Stability against breakup of charges (+3, +3, −2, −2) of masses (2, 2, 2, 1) in a plane

Four point charges move in a continuous plane, with H = Σ pᵢ²/2mᵢ + Σᵢ<ⱼ qᵢqⱼ/rᵢⱼ and ħ = 1. Particles 1 to 4 have charges +3, +3, −2, −2 and masses 2, 2, 2, 1. E is the bottom of the spectrum, at zero total momentum, with identical particles symmetric in space. Labels such as 13 name groups of particles. Is there a bound state, and by how much?

All bounds are rounded outwards (lower ones down, upper ones up), with T and the required −V rounded up. Percentages come from the printed numbers and, except the first trial function's, are rounded down.

By the HVZ theorem the continuum starts at the lowest breakup into two fragments. A trial energy proves binding only against lower bounds on those. A fragment with no attraction counts as 0, and a pair with attraction −g/r and ν = 1/mᵢ + 1/mⱼ has −2g²/ν. Triples are bounded below by a verified local energy (Barta) or by their pairs. Upper bounds come from Gaussians or from their own breakups. Rounded outwards:
13, 23: g = 6, ν = 1, energy −72
14, 24: g = 6, ν = 1.5, energy −48
123: [−72.137, −72.000], not shown to be below its pair 13
124: [−48.093, −48.000], not shown to be below its pair 14
134, 234: [−84.032, −83.600], at least 16% below its pair 13

The breakups, up to symmetry, are:
fragments | their charges | energy
13 + 24 | +1, +1 | −120
134 + 2 | −1, +3 | [−84.032, −83.600]
123 + 4 | +4, −2 | [−72.137, −72.000]
124 + 3 | +4, −2 | [−48.093, −48.000]
12 + 34 | +6, −4 | 0
The lowest is 13 + 24.

A first trial function is exp(−Σ aᵢⱼrᵢⱼ²), with a₁₃ = a₂₃ = 19, a₁₄ = a₂₄ = 11 and the rest zero. Its kinetic energy is Σaν ≈ (2 × 19 × 1 + 2 × 11 × 1.5) ≈ 71.0. Each ⟨1/r⟩ is √(2π/Ω), where Ω is the pair's resistance in a network of conductances aᵢⱼ: Ω₁₂ = 0.06667, Ω₁₃ = Ω₂₃ = 0.04298, Ω₁₄ = Ω₂₄ = 0.06212, Ω₃₄ = 0.07177. The potential energy is 9 × 9.708 − 12 × 12.09 − 12 × 10.06 + 4 × 9.357 ≈ −141.0. The total, about −70.0, is 42% short of −120.000.

Sums of such Gaussians, symmetrized and with every aᵢⱼ locally optimized as a random search adds terms, under a growing cap on their widths, give in ball arithmetic the upper bounds U. Margins are relative, and rounded down.
Gaussians | U | margin below −120.000 | seconds
1 | −93.3 | −22.3% | 0.07
3 | −112.8 | −6.00% | 0.2
8 | −118.6 | −1.17% | 0.7
20 | −124.481 | 3.73% | 1.4
60 | −125.161 | 4.30% | 3.3
200 | −125.215 | 4.34% | 14

U first passes −120.000 with 20 Gaussians. The system is bound, by at least 5.21. A separate splitting of H into triples gives E ≥ −146.23, so the binding energy is at most 26.3.

In the last trial state (⟨1/r⟩ is rounded so as to raise the energy, and ⟨r⟩ is uncertified):
pairs | qᵢqⱼ | ⟨1/r⟩ | ⟨r⟩ | ⟨r⟩ of the pair alone
12 | +9 | 6.8723 | 0.213 | –
13, 23 | −6 | 16.398 | 0.143 | 0.0833
14, 24 | −6 | 12.401 | 0.167 | 0.125
34 | +4 | 8.3293 | 0.201 | –
Its potential energy is thus V ≤ −250.42, and its kinetic energy is found to be T ≤ 54.527/m₁ + 54.527/m₂ + 72.026/m₃ + 34.677/m₄. For other masses the same state, best dilated, gives E ≤ −V²/(4T). That proves binding if it's below each breakup whose fragments don't have opposite charges, since a 1/r tail binds any that do. For example:
change | T | E ≤ | those breakups ≥ | verdict
m₁ × 0.8 | 132.04 | −118.73 | −116.31 (14 + 23) | bound
m₁ × 1.25 | 119.77 | −130.89 | −128.00 (13 + 24) | bound
m₃ × 0.8 | 134.23 | −116.79 | −112.00 (13 + 24) | bound
m₃ × 1.25 | 118.02 | −132.83 | −128.00 (13 + 24) | bound
m₄ × 0.8 | 133.89 | −117.09 | −113.15 (13 + 24) | bound
m₄ × 1.25 | 118.29 | −132.53 | −127.39 (13 + 24) | bound
m₁ and m₂ × 0.8 | 138.85 | −112.90 | −108.31 (13 + 24) | bound
m₁ and m₂ × 1.25 | 114.32 | −137.13 | −131.43 (13 + 24) | bound
At the original masses it's enough that −V ≥ 245.17 > √(4 × 125.22 × 120.000). The repulsions add up to at most 95.17 and can only raise thresholds, so they could all be 5.5% stronger.